Which operators carry a lower bound: 6 electrons in 5 orbitals of the molecule [O]=[Ga][OH] with its O1–Ga bond stretched to 2.25 Å

The molecule GaHO₂ (SMILES [O]=[Ga][OH], with its heavy atoms numbered from the left), with its O1–Ga bond stretched from 1.63 to 2.25 Å. It lies in the xy plane. We keep 6 electrons in 5 atom-centred combinations of RHF/def2-SVP orbitals, and freeze the other 42. They are 1 = p(O1→Ga), 2 = s(Ga), 3 = pz(O1), 4 = p(O1), 5 = p(Ga).

Let a_p and b_p remove an up and a down electron from orbital p, and E_pq = a_p†a_q + b_p†b_q. Then H = Σ h_pq E_pq + ½ Σ (pq|rs) (E_pq E_rs − δ_qr E_ps) is defined by these rounded integrals, with h_pq = h_qp and (pq|rs) = (qp|rs) = (rs|pq). Any others are set to zero. That can drop small repulsion integrals, apart from their mean field, which we add to h. With that and the rounding, this H is only a model of the active space. Energies are in millihartree.
h11 = −3357, h22 = −1851, h33 = −3244, h44 = −3273, h55 = −1305, h12 = −64, h24 = −3, h25 = −31, h45 = −21
(11|11) = 811, (11|22) = 289, (11|33) = 702, (11|44) = 713, (11|55) = 215, (22|22) = 409, (22|33) = 272, (22|44) = 271, (22|55) = 326, (33|33) = 755, (33|44) = 691, (33|55) = 207, (44|44) = 779, (44|55) = 208, (55|55) = 318
(12|12) = 6, (13|13) = 41, (14|14) = 41, (23|23) = 4, (24|24) = 2, (25|25) = 65, (34|34) = 38, (45|45) = 2
(11|12) = −26, (11|15) = −3, (11|25) = 9, (11|45) = −7, (22|12) = 13, (22|45) = 2, (33|12) = −22, (33|15) = −2, (33|25) = 8, (33|45) = −7, (44|12) = −24, (44|15) = −2, (44|25) = 9, (44|45) = −9, (55|12) = 6, (55|25) = 6
(12|45) = 2, (14|25) = 5, (24|25) = 4

E₀ is the lowest energy of this finite-basis H for 6 electrons with total spin 0. ⟨H⟩ is linear in the moments γ_pq = ⟨E_pq⟩ and Γ(pq|rs) = ⟨E_pq E_rs⟩ − δ_qr γ_ps, the spin-free one- and two-electron reduced density matrices (RDMs). As H is real, we can take the state to be real, with γ_pq = γ_qp and Γ(pq|rs) = Γ(rs|pq) = Γ(qp|sr). Minimizing ⟨H⟩ over all values of the moments that meet a chosen set of necessary conditions is a semidefinite program, and gives a lower bound (the variational 2-RDM method, or bootstrap).

Our operators are the excitations E_pq, the triplet excitations M_pq = √6 b_p†a_q, the singlet pairs S_pq = b_q a_p + b_p a_q, the triplet pairs T_pq = √6 a_q a_p, the hole pairs S† and T†, and c_p = √2 a_p and c†. The square roots only clear fractions. Averaging a state over all directions of its spin leaves γ and Γ unchanged, so we always do so, for trial states too. Then γ and Γ determine the averages of our operators' products. Normal ordering gives
⟨E_pq†E_rs⟩ = δ_pr γ_qs + Γ(qp|rs)
⟨M_pq†M_rs⟩ = 3δ_pr γ_qs − Γ(qp|rs) − 2Γ(qs|rp)
⟨S_pq†S_rs⟩ = Γ(pr|qs) + Γ(ps|qr)
⟨T_pq†T_rs⟩ = Γ(pr|qs) − Γ(ps|qr)
For holes, add 2δ_pq w_rs + 2δ_rs w_pq − δ_ps w_rq − δ_rq w_ps to each Γ(pq|rs), where w = δ − γ.

The N-representability conditions that we impose are:
- Sum rules, two for the number of electrons and one for the total spin: R = Σ γ_pp − 6, R_pq = Σ_r Γ(pq|rr) − 5γ_pq and V_pq = Σ_r Γ(pr|rq) + γ_pq are zero.
- Box bounds: 0 ≤ γ_pp ≤ 2, 0 ≤ Γ(pp|qq) ≤ 4, and any other γ is within ±1 and Γ within ±2.
- ⟨A†A⟩ ≥ 0 for each single operator A above.
- The square O†O has ⟨O†O⟩ ≥ 0 for every real combination O of the operators in a chosen basis, so that their moment matrix ⟨A†B⟩ is positive semidefinite. It has a block for each type of operator, and the constant 1 counts as type E. Complete blocks give the P (S, T), Q (S†, T†) and G (E, M) conditions.

This H is small enough to diagonalize, so we do that first. To make a trial state, we take the main kets of the exact lowest state, and optimize and round their amplitudes. This trial state, which we don't normalize, gives an upper bound. In its kets, pq creates the singlet pair a_p†b_q† + a_q†b_p†, and pp creates a_p†b_p†.
ψ = 50|22 33 44⟩ + 39|12 33 44⟩ + 18|12 33 45⟩ + 15|11 33 44⟩ + 12|11 33 45⟩ − 9|11 22 33⟩ − 8|11 22 44⟩ + 7|22 33 45⟩ + 4|14 25 33⟩ − 4|33 44 55⟩ + 3|11 33 55⟩ + 2|12 33 55⟩
Its energy is U ≈ −10195.850. The orbitals hold 0.74, 1.30, 1.98, 1.78 and 0.21 electrons, each rounded separately. By the gap we mean U minus the lower bound, and by a gain or loss a rise or fall of the lower bound. We also use E₀ to judge our progress and decide when to stop.

We start with all 111 operators in the basis. The bound is then −10203.93, and the gap is 8.08. Adding the T1 and T2 conditions as well, ⟨O†O + OO†⟩ ≥ 0 for every cubic O, would leave 1.112. The question is which of our operators the bound needs, if we let the gap grow to a limit of about 37. Choices are made before rounding, and ties or very near ties are broken arbitrarily. Gains, losses and computed bounds follow from the rounded gaps, so a very small gain or loss shows as zero. Moments, matrix entries, weights and other diagnostics are each rounded from unrounded values, so they can disagree in the last digits, or show as zero when small. Numbers are computed in floating point unless they are called proved. Proved bounds are rounded outwards, and the windows between them come from the printed numbers. By the minimizer we mean the optimal moments, taken near their analytic centre if they aren't unique.

Leaving aside the smallest blocks:
block | operators | gap without it | gap with no other block
E | 26 | 292.9 | 75.4
M | 25 | 8.46 | 485
S | 15 | 10.12 | 734
S† | 15 | 19.18 | 529
T | 10 | 8.08 | 1312
T† | 10 | 8.49 | 1220

The dual solution is a certificate: it writes ⟨H⟩ as the bound plus nonnegative terms, such as weighted squares. A term's slack is its value in ψ, so the slacks add up to the gap and show where the bound, or ψ, falls short. In a tight certificate, an operator's square can therefore have a large weight only if the operator nearly annihilates ψ. A certificate's split into squares isn't unique, so squares that we quote in different places can come from different splits.

These are some of the certificate's main squares:
weight | operator | slack
189 | E22 + 0.85 E55 + 0.39 E12 − 1.2 + … | 5.0
24 | S22† + 0.87 S12† + 0.43 S11† + 0.16 S14† + … | 0.2
21 | M11 + 0.65 M22 − 0.48 M45 + 0.44 M44 + … | 0.3
20 | E15 − 0.74 E41 − 0.72 E14 − 0.45 E24 + … | 0.6
6.0 | T24† − 0.92 T15† − 0.87 T14† − 0.6 T25† + … | 0.2
The operator S22† + 0.7 S12† puts an electron into the bonding combination of s(Ga) and p(O1→Ga), φ2 + 0.7φ1 (where φ_p is orbital p), which already holds 1.91 electrons. So its square averages to only 0.095 in ψ, against 0.29 for S22† alone.
The sum M11 + M22 is √6 times the spin-lowering operator of p(O1→Ga) and s(Ga) together, whose spins largely cancel: its square averages to 0.052 in ψ, against 1.7 for M11 alone.
The operator E14 + 1.4 E24 puts an electron into the bonding combination of p(O1→Ga) and s(Ga), φ1 + 1.4φ2, which already holds 1.91 electrons. So its square averages to only 0.27 in ψ, against 1.1 for E14 alone.

We first remove the whole of blocks T, c and c†, which leaves a gap of 8.08. We then try removing each operator in turn, and drop E13, E23, E31, E32, E33, E34, E35, E43, E53, M13, M23, M31, M32, M33, M34, M35, M43, M51, M53, S11, S13, S14, S23, S33, S34, S35, S44, S13†, S14†, S23†, S24† and S25†, which add little. That leaves a gap of 8.26. From here we remove one operator at a time. Removing an operator is like adding an infinite ε to its diagonal entry in the moment matrix. As ε grows, the bound falls at the rate Z, the operator's diagonal entry in the certificate's Gram matrix. But Z shrinks as other operators take over, at first over the range r = −Z/(dZ/dε). So Zr is a rough guide to the loss. It is usually too low, and far too low if the others can't take over fully. One extra solve gives Z and r for every operator, from the interior-point solver's Hessian on the central path at a barrier weight of gap/200. The first time, we try every removal by solving again. After that we try the four with the least Zr, five at random, and those that lost least when last tried. We take the one that loses least, and the tables show it with a random sample of the others that we tried.

Next we remove S15†, which leaves a gap of 8.28.

With 58 operators left, the gap is 8.28. We try 9 removals, and show 6.
operator | Z | r | Zr | loss
E44 | 2.2 | 0.052 | 0.11 | 0.32
M44 | 2.0 | 0.039 | 0.078 | 0.15
M55 | 1.4 | 0.042 | 0.059 | 0.09
S12† | 12 | 0.12 | 1.4 | 1.08
S34† | 31 | 0.0070 | 0.22 | 0.09
T15† | 7.9 | 0.14 | 1.1 | 0.12
We remove S34†, which puts a singlet pair into pz(O1) and p(O1).
The new minimizer has Γ(33|44) = 3.46 (3.52 in ψ) and Γ(33|45) = 0.991 (1.015 in ψ; coefficient −14 in ⟨H⟩, counting every term with this moment). For A = S34† and B = S35†,
⟨A†A⟩ = 2 − γ33 − γ44 + Γ(33|44) + Γ(34|43) = 0
⟨A†B⟩ = −γ45 + Γ(33|45) + Γ(34|53) = −0.0121, ⟨B†B⟩ = 2 − γ33 − γ55 + Γ(33|55) + Γ(35|53) = 0.029
So O = A + 0.4B has ⟨O†O⟩ = −0.0050, against 0.0028 in ψ.

Next we remove S35†, which leaves a gap of 8.37.

With 56 operators left, the gap is 8.37. We try 10 removals, and show 8.
operator | Z | r | Zr | loss
M22 | 3.8 | 0.027 | 0.10 | 0.11
M44 | 2.5 | 0.038 | 0.10 | 0.17
S24 | 2.8 | 0.34 | 1.0 | 0.99
S55 | 48 | 0.12 | 5.8 | 2.31
S33† | 42 | 0.42 | 18 | 163.9
S45† | 0.94 | 0.16 | 0.15 | 0.23
T14† | 7.3 | 0.063 | 0.46 | 0.13
T24† | 7.3 | 0.069 | 0.50 | 0.14
We remove M22, which flips the spin in s(Ga). That makes T15† matter more: its loss rises from 0.14 to 0.39.
The new minimizer has Γ(12|21) = 0.55 (0.50 in ψ; coefficient 6 in ⟨H⟩) and γ22 = 1.280 (1.298 in ψ). For A = M22, B = M45, C = M11 and D = M44,
⟨A†A⟩ = 3γ22 − 3Γ(22|22) = 1.747
⟨A†B⟩ = −Γ(22|45) − 2Γ(24|52) = 0.1577, ⟨B†B⟩ = 3γ55 − 2Γ(44|55) − Γ(45|54) = 0.049
⟨A†C⟩ = −Γ(11|22) − 2Γ(12|21) = −1.7356, ⟨B†C⟩ = −Γ(11|45) − 2Γ(14|51) = −0.1234, ⟨C†C⟩ = 3γ11 − 3Γ(11|11) = 1.753
⟨A†D⟩ = −Γ(22|44) − 2Γ(24|42) = −0.149, ⟨B†D⟩ = 3γ45 − 3Γ(44|45) = 0.067, ⟨C†D⟩ = −Γ(11|44) − 2Γ(14|41) = 0.108, ⟨D†D⟩ = 3γ44 − 3Γ(44|44) = 0.66
So O = A − B + 0.9C + 0.2D has ⟨O†O⟩ = −0.023, against 0.043 in ψ.

With 55 operators left, the gap is 8.48. We try 18 removals, and show 8.
operator | Z | r | Zr | loss
E51 | 0.75 | 0.18 | 0.14 | 0.70
M25 | 1.5 | 0.10 | 0.15 | 0.15
M44 | 0.88 | 0.10 | 0.088 | 0.17
M54 | 0.13 | 1.3 | 0.17 | 0.20
S12† | 10 | 0.33 | 3.3 | 2.35
T14† | 7.6 | 0.073 | 0.55 | 0.29
T23† | 3.6 | 0.064 | 0.23 | 0.31
T24† | 8.2 | 0.080 | 0.66 | 0.38
We remove M25, which moves an electron from p(Ga) to s(Ga) and flips its spin.
The new minimizer has Γ(12|54) = 0.76 (0.72 in ψ; coefficient 4 in ⟨H⟩) and Γ(25|25) = −0.10 (−0.06 in ψ; coefficient 65 in ⟨H⟩). For A = M41, B = M25, C = M24 and D = M52,
⟨A†A⟩ = 3γ11 − 2Γ(11|44) − Γ(14|41) = 0.511
⟨A†B⟩ = −Γ(14|25) − 2Γ(15|24) = −0.153, ⟨B†B⟩ = 3γ55 − 2Γ(22|55) − Γ(25|52) = 0.505
⟨A†C⟩ = −3Γ(14|24) = −0.277, ⟨B†C⟩ = 3γ45 − 2Γ(22|45) − Γ(24|52) = 0.792, ⟨C†C⟩ = 3γ44 − 2Γ(22|44) − Γ(24|42) = 1.65
⟨A†D⟩ = −2Γ(12|54) − Γ(14|52) = −1.255, ⟨B†D⟩ = −3Γ(25|25) = 0.309, ⟨C†D⟩ = −3Γ(24|25) = 0.016, ⟨D†D⟩ = 3γ22 − 2Γ(22|55) − Γ(25|52) = 3.64
So O = A − 0.7B + 0.5C + 0.4D has ⟨O†O⟩ = −0.034, against 0.11 in ψ.

With 54 operators left, the gap is 8.63. We try 10 removals, and show 8.
operator | Z | r | Zr | loss
E41 | 13 | 0.078 | 1.0 | 1.27
E51 | 0.75 | 0.18 | 0.14 | 0.79
E52 | 2.0 | 0.11 | 0.22 | 0.35
M44 | 0.89 | 0.10 | 0.089 | 0.17
M45 | 6.8 | 0.060 | 0.41 | 1.14
S15 | 1.8 | 0.054 | 0.10 | 0.31
S33† | 41 | 0.41 | 17 | 163.8
T13† | 10 | 0.034 | 0.34 | 0.47
We remove M44, which flips the spin in p(O1).
The new minimizer has Γ(45|54) = 0.199 (0.180 in ψ; coefficient 2 in ⟨H⟩) and Γ(44|55) = 0.224 (0.206 in ψ). For A = M45, B = M55 and C = M44,
⟨A†A⟩ = 3γ55 − 2Γ(44|55) − Γ(45|54) = 0.053
⟨A†B⟩ = −3Γ(45|55) = −0.116, ⟨B†B⟩ = 3γ55 − 3Γ(55|55) = 0.632
⟨A†C⟩ = 3γ45 − 3Γ(44|45) = 0.042, ⟨B†C⟩ = −Γ(44|55) − 2Γ(45|54) = −0.623, ⟨C†C⟩ = 3γ44 − 3Γ(44|44) = 0.65
So O = A + 0.9B + 0.8C has ⟨O†O⟩ = −0.058, against 0.054 in ψ.

With 53 operators left, the gap is 8.80. We try 11 removals, and show 6.
operator | Z | r | Zr | loss
M41 | 2.3 | 0.10 | 0.23 | 0.48
M52 | 0.30 | 0.50 | 0.15 | 0.20
S15 | 1.8 | 0.053 | 0.10 | 0.31
T13† | 10 | 0.031 | 0.31 | 0.52
T15† | 7.6 | 0.18 | 1.4 | 0.41
T45† | 2.0 | 0.11 | 0.22 | 0.23
We remove M52, which moves an electron from s(Ga) to p(Ga) and flips its spin.

With 52 operators left, the gap is 9.00. We try 13 removals, and show 5.
operator | Z | r | Zr | loss
E44 | 3.4 | 0.042 | 0.14 | 0.41
M54 | 0.18 | 1.5 | 0.27 | 0.42
S15 | 1.7 | 0.052 | 0.088 | 0.24
T23† | 3.7 | 0.071 | 0.26 | 0.59
T35† | 2.3 | 0.14 | 0.32 | 0.70
We remove S15, which takes a singlet pair from p(O1→Ga) and p(Ga). That makes T15† matter more: its loss rises from 0.78 to 1.74.
The new minimizer has Γ(12|55) = 0.138 (0.167 in ψ; coefficient 12 in ⟨H⟩) and Γ(25|52) = −0.148 (−0.132 in ψ; coefficient 65 in ⟨H⟩). For A = S25, B = S15 and C = S24,
⟨A†A⟩ = Γ(22|55) + Γ(25|52) = 0.028
⟨A†B⟩ = Γ(12|55) + Γ(15|52) = 0.046, ⟨B†B⟩ = Γ(11|55) + Γ(15|51) = 0.206
⟨A†C⟩ = Γ(22|45) + Γ(24|52) = 0.187, ⟨B†C⟩ = Γ(12|54) + Γ(14|52) = 0.464, ⟨C†C⟩ = Γ(22|44) + Γ(24|42) = 1.26
So O = A + 0.5B − 0.3C has ⟨O†O⟩ = −0.013, against 0.012 in ψ.

With 51 operators left, the gap is 9.24. We try 14 removals, and show 5.
operator | Z | r | Zr | loss
E15 | 16 | 0.083 | 1.3 | 2.52
E54 | 0.32 | 0.51 | 0.16 | 0.73
M24 | 0.84 | 0.21 | 0.18 | 0.20
S45† | 0.74 | 0.17 | 0.13 | 0.28
T14† | 9.2 | 0.11 | 1.0 | 1.39
We remove M24, which moves an electron from p(O1) to s(Ga) and flips its spin.
The new minimizer has Γ(11|55) = 0.30 (0.23 in ψ) and Γ(12|45) = 0.25 (0.29 in ψ; coefficient 4 in ⟨H⟩). For A = M15, B = M24, C = M14 and D = M45,
⟨A†A⟩ = 3γ55 − 2Γ(11|55) − Γ(15|51) = 0.185
⟨A†B⟩ = −2Γ(12|45) − Γ(15|42) = −0.337, ⟨B†B⟩ = 3γ44 − 2Γ(22|44) − Γ(24|42) = 1.65
⟨A†C⟩ = 3γ45 − 2Γ(11|45) − Γ(14|51) = 0.717, ⟨B†C⟩ = −2Γ(12|44) − Γ(14|42) = −2.271, ⟨C†C⟩ = 3γ44 − 2Γ(11|44) − Γ(14|41) = 3.55
⟨A†D⟩ = −2Γ(14|55) − Γ(15|54) = 0.000, ⟨B†D⟩ = −3Γ(24|54) = 0.076, ⟨C†D⟩ = −3Γ(14|54) = 0.017, ⟨D†D⟩ = 3γ55 − 2Γ(44|55) − Γ(45|54) = 0.07
So O = A − 0.7B − 0.6C + 0.6D has ⟨O†O⟩ = −0.076, against 0.075 in ψ.

Next we remove M14, which leaves a gap of 9.54.

With 49 operators left, the gap is 9.54. We try 9 removals, and show 7.
operator | Z | r | Zr | loss
E24 | 1.0 | 0.14 | 0.14 | 0.23
E51 | 0.79 | 0.25 | 0.20 | 0.71
M55 | 0.84 | 0.18 | 0.15 | 0.18
S45† | 0.75 | 0.17 | 0.13 | 0.27
S55† | 0.42 | 1.0 | 0.42 | 0.66
T13† | 16 | 0.024 | 0.38 | 0.88
T15† | 12 | 0.54 | 6.5 | 1.90
We remove M55, which flips the spin in p(Ga).
The new minimizer has Γ(45|55) = 0.044 (0.027 in ψ; coefficient 0 in ⟨H⟩) and Γ(44|55) = 0.224 (0.206 in ψ). For A = M45, B = M55, C = M21 and D = M54,
⟨A†A⟩ = 3γ55 − 2Γ(44|55) − Γ(45|54) = 0.055
⟨A†B⟩ = −3Γ(45|55) = −0.133, ⟨B†B⟩ = 3γ55 − 3Γ(55|55) = 0.63
⟨A†C⟩ = −Γ(12|45) − 2Γ(15|42) = 0.105, ⟨B†C⟩ = −Γ(12|55) − 2Γ(15|52) = 0.06, ⟨C†C⟩ = 3γ11 − 2Γ(11|22) − Γ(12|21) = 0.44
⟨A†D⟩ = −3Γ(45|45) = −0.11, ⟨B†D⟩ = 3γ45 − 3Γ(45|55) = 1.38, ⟨C†D⟩ = −Γ(12|54) − 2Γ(14|52) = −0.17, ⟨D†D⟩ = 3γ44 − 2Γ(44|55) − Γ(45|54) = 4.64
So O = A + 0.5B − 0.3C − 0.1D has ⟨O†O⟩ = −0.042, against 0.024 in ψ.

Next we remove these, with the gap after each: M42 → 10.00; M15 → 10.03; M41 → 10.07; M54 → 10.25.

With 44 operators left, the gap is 10.25. We try 14 removals, and show 6.
operator | Z | r | Zr | loss
E24 | 1.1 | 0.12 | 0.13 | 0.37
E25 | 32 | 0.061 | 2.0 | 4.62
E54 | 0.47 | 0.45 | 0.21 | 0.71
S45† | 1.3 | 0.26 | 0.34 | 0.88
T12† | 41 | 0.060 | 2.5 | 1.13
T35† | 2.0 | 0.13 | 0.26 | 0.58
We remove E24, which moves an electron from p(O1) to s(Ga).
The new minimizer has Γ(14|51) = −0.146 (−0.176 in ψ; coefficient 0 in ⟨H⟩) and Γ(24|54) = −0.10 (0.00 in ψ; coefficient 0 in ⟨H⟩). For A = E15, B = E14, C = E24 and D = E45,
⟨A†A⟩ = γ55 + Γ(15|51) = 0.171
⟨A†B⟩ = γ45 + Γ(14|51) = 0.366, ⟨B†B⟩ = γ44 + Γ(14|41) = 1.085
⟨A†C⟩ = Γ(15|42) = −0.172, ⟨B†C⟩ = Γ(14|42) = −0.757, ⟨C†C⟩ = γ44 + Γ(24|42) = 0.658
⟨A†D⟩ = Γ(15|54) = 0.008, ⟨B†D⟩ = Γ(14|54) = −0.009, ⟨C†D⟩ = Γ(24|54) = −0.105, ⟨D†D⟩ = γ55 + Γ(45|54) = 0.44
So O = A − 0.8B − 0.7C − 0.2D has ⟨O†O⟩ = −0.023, against 0.061 in ψ.

Next we remove E54, which leaves a gap of 11.04.

With 42 operators left, the gap is 11.04. We try 13 removals, and show 6.
operator | Z | r | Zr | loss
1 | 385 | 0.013 | 5.0 | 51.9
E11 | 16 | 0.17 | 2.7 | 11.75
S45† | 0.84 | 0.19 | 0.16 | 0.53
T14† | 20 | 0.47 | 9.4 | 4.86
T34† | 43 | 0.023 | 1.0 | 2.42
T35† | 3.5 | 0.17 | 0.60 | 2.53
We remove S45†, which puts a singlet pair into p(O1) and p(Ga).
The new minimizer has γ45 = 0.530 (0.507 in ψ; coefficient −42 in ⟨H⟩) and Γ(44|44) = 1.546 (1.580 in ψ). For A = S44†, B = S45†, C = S11† and D = S55†,
⟨A†A⟩ = 4 − 4γ44 + 2Γ(44|44) = 0.08
⟨A†B⟩ = −2γ45 + 2Γ(44|45) = −0.114, ⟨B†B⟩ = 2 − γ44 − γ55 + Γ(44|55) + Γ(45|54) = 0.40
⟨A†C⟩ = 2Γ(14|14) = −0.32, ⟨B†C⟩ = 2Γ(14|15) = −0.09, ⟨C†C⟩ = 4 − 4γ11 + 2Γ(11|11) = 1.37
⟨A†D⟩ = 2Γ(45|45) = −0.03, ⟨B†D⟩ = −2γ45 + 2Γ(45|55) = −0.96, ⟨C†D⟩ = 2Γ(15|15) = −0.10, ⟨D†D⟩ = 4 − 4γ55 + 2Γ(55|55) = 3.08
So O = A + 0.7B + 0.3C + 0.2D has ⟨O†O⟩ = −0.16, against 0.047 in ψ.

Next we remove E14, which leaves a gap of 12.11.

With 40 operators left, the gap is 12.11. We try 17 removals, and show 7.
operator | Z | r | Zr | loss
E41 | 6.3 | 0.073 | 0.46 | 0.61
E42 | 4.6 | 0.24 | 1.1 | 4.54
E52 | 3.5 | 0.49 | 1.7 | 3.94
S45 | 2.8 | 1.8 | 5.0 | 10.68
T23† | 5.9 | 0.16 | 0.94 | 2.42
T25† | 4.0 | 0.85 | 3.4 | 3.94
T34† | 45 | 0.021 | 0.95 | 3.56
We remove E41, which moves an electron from p(O1→Ga) to p(O1).

Next we remove these, with the gap after each: E51 → 13.74; S12 → 16.02; E52 → 17.62.

With 36 operators left, the gap is 17.62. We try 11 removals, and show 6.
operator | Z | r | Zr | loss
E44 | 4.0 | 0.10 | 0.40 | 7.79
M11 | 9.1 | 0.77 | 7.0 | 7.03
S12† | 11 | 0.50 | 5.5 | 2.86
S55† | 0.11 | 4.0 | 0.44 | 3.71
T25† | 4.5 | 0.77 | 3.5 | 5.83
T45† | 7.8 | 0.21 | 1.6 | 23.2
We remove S12†, which puts a singlet pair into p(O1→Ga) and s(Ga). That makes the constant matter more: its loss rises from 75.2 to 110.6.

With 35 operators left, the gap is 20.48. We try 10 removals, and show 7.
operator | Z | r | Zr | loss
1 | 609 | 0.039 | 24 | 110.6
E22 | 246 | 0.51 | 125 | 357
E42 | 5.0 | 0.78 | 3.9 | 26.1
E44 | 3.4 | 0.089 | 0.30 | 8.06
M45 | 3.8 | 0.26 | 1.0 | 3.34
T13† | 18 | 0.031 | 0.56 | 3.91
T23† | 6.2 | 0.25 | 1.6 | 6.39
We remove M45, which moves an electron from p(Ga) to p(O1) and flips its spin.

With 34 operators left, the gap is 23.82. We try 11 removals, and show 6.
operator | Z | r | Zr | loss
E22 | 241 | 0.50 | 121 | 371
E44 | 1.9 | 0.10 | 0.19 | 8.0
M12 | 6.5 | 2.6 | 17 | 15.3
S33† | 29 | 0.47 | 14 | 164.1
S55† | 0.11 | 3.6 | 0.40 | 3.74
T25† | 1.4 | 0.36 | 0.50 | 1.02
We remove T25†, which puts a triplet pair into s(Ga) and p(Ga).

Next we remove S55†, which leaves a gap of 28.58.

With 32 operators left, the gap is 28.58. We try 10 removals, and show 7.
operator | Z | r | Zr | loss
E44 | 3.0 | 0.13 | 0.39 | 8.1
S22 | 4.0 | 11 | 44 | 124.9
S22† | 0.58 | 0.29 | 0.17 | 11.7
T13† | 17 | 0.081 | 1.4 | 6.9
T23† | 6.4 | 0.33 | 2.1 | 7.2
T35† | 4.9 | 0.33 | 1.6 | 20.5
T45† | 4.0 | 0.32 | 1.3 | 22.5
We remove T13†, which puts a triplet pair into p(O1→Ga) and pz(O1).

Every removal that we try now would take the gap past our limit, so we stop. A check of all the removals shows that the cheapest, of T23†, would raise it to 38.7. We end with these 31 operators, for which the bound is −10231.4 and the gap is 35.5:
Block E: 1, E11, E12, E15, E21, E22, E25, E42, E44, E45, E55
Block M: M11, M12, M21
Block S: S22, S24, S25, S45, S55
Block S†: S11†, S22†, S33†, S44†
Block T†: all but T13† and T25†

Losses don't add. Two operators that can stand in for each other lose more together than the sum, and two that need each other lose less. We try a random 40 of the 274 pairs that share an orbital or a block. These are the three that lose most relative to the sum, the two that lose least, and two more at random:
A | B | without A | without B | without both
E15 | T12† | 42.8 | 19.1 | 46.1
E21 | T14† | 69.3 | 12.4 | 100.3
E22 | E44 | 430 | 8.3 | 534
E45 | S25 | 117.1 | 6.6 | 146.2
E45 | S44† | 117.1 | 159.1 | 275
S24 | T45† | 5.1 | 18.8 | 23.7
T15† | T34† | 24.5 | 12.4 | 25.0

For a proof in whole numbers, we take the conditions that we chose, and leave out operators or split blocks wherever that loses little. We then search for whole numbers near their sum-of-squares certificate for 4⟨H⟩, by lattice reduction and simulated annealing, having found nothing good enough for 2⟨H⟩. Each Gram matrix Z below is given by its lower triangle. It is positive semidefinite, since in Gaussian elimination no pivot is negative, and a zero pivot has only zeros beside it, and so Σ Z_AB ⟨A†B⟩ ≥ 0.

1: 2818
E22: −1643 1018
E55: −1190 751 606
E12: −574 368 293 153
E11: 111 −121 −147 −75 112
E25: 82 −32 −8 0 −10 86
E21: 307 −228 −181 −90 65 0 84
E45: −216 100 84 28 0 0 8 72
E15: −36 8 8 14 −4 0 0 0 38
E42: −12 0 0 0 0 28 0 14 20 36
E44: −42 17 9 0 6 −10 −8 −8 0 0 14
Pivots: 2818, 60, 49, 10, 10, 56, 9.0, 6.1, 6.2, 3.9, 0.01

M11: 54
M21: 44 36
M12: −42 −34 33
Pivots: 54, 0.15, 0

S55: 272
S22: 65 16
S45: −28 −6 4
Pivots: 272, 0.47, 0.09

S25: 364
S24: −24 2
Pivots: 364, 0.42

S33†: 147
S44†: 38 144
S11†: 41 41 19
S22†: 4 2 0 3
Pivots: 147, 134, 0.68, 0.25

T12†: 210
T45†: 20 8
Pivots: 210, 6.1

T14†: 91
T24†: 0 48
T15†: 40 −20 26
Pivots: 91, 48, 0.08

T34†: 227
T23†: 0 74
T35†: 40 14 12
Pivots: 227, 74, 2.3

Single squares, with |O|² = O†O: 42|M33|² + 159|S34†|² + 59|S14†|² + 104|T13†|²
Sum rules: −5270 R + 1508 R11 − 176 R12 − 16 R15 − 182 R22 + 92 R25 + 1196 R33 + 1182 R44 − 136 R45 − 380 R55 + 122 V11 − 56 V22 − 28 V25 + 146 V33 + 74 V44 + 80 V45 − 134 V55
Subtract the averages of all these from 4⟨H⟩. For example, these coefficients of 4⟨H⟩ split as follows:
γ12: −512 = −1140 (E) − 252 (M) + 880 (sum rules)
Γ(12|33): −176 = −176 (sum rules)
Γ(12|44): −192 = −16 (E) − 176 (sum rules)
Γ(13|31): 164 = −104 (single squares) + 268 (sum rules)
Γ(14|41): 164 = 59 (single squares) − 91 (T†) + 196 (sum rules)
Γ(34|43): 152 = 159 (single squares) − 227 (T†) + 220 (sum rules)
The remainder is −40926 + 4Γ(11|11) + 8Γ(45|45), which by the box bounds is at least −40942.
So E₀ ≥ −40942/4. The computed bound was −10231.4, so this shorter proof gives up 4.1.

With the trial state, we have proved −10235.5 ≤ E₀ ≤ −10195.8, a window of 39.7. Our earlier diagonalization gave E₀ ≈ −10196.5, so the lower bound is off by 39.0 and the upper by 0.7.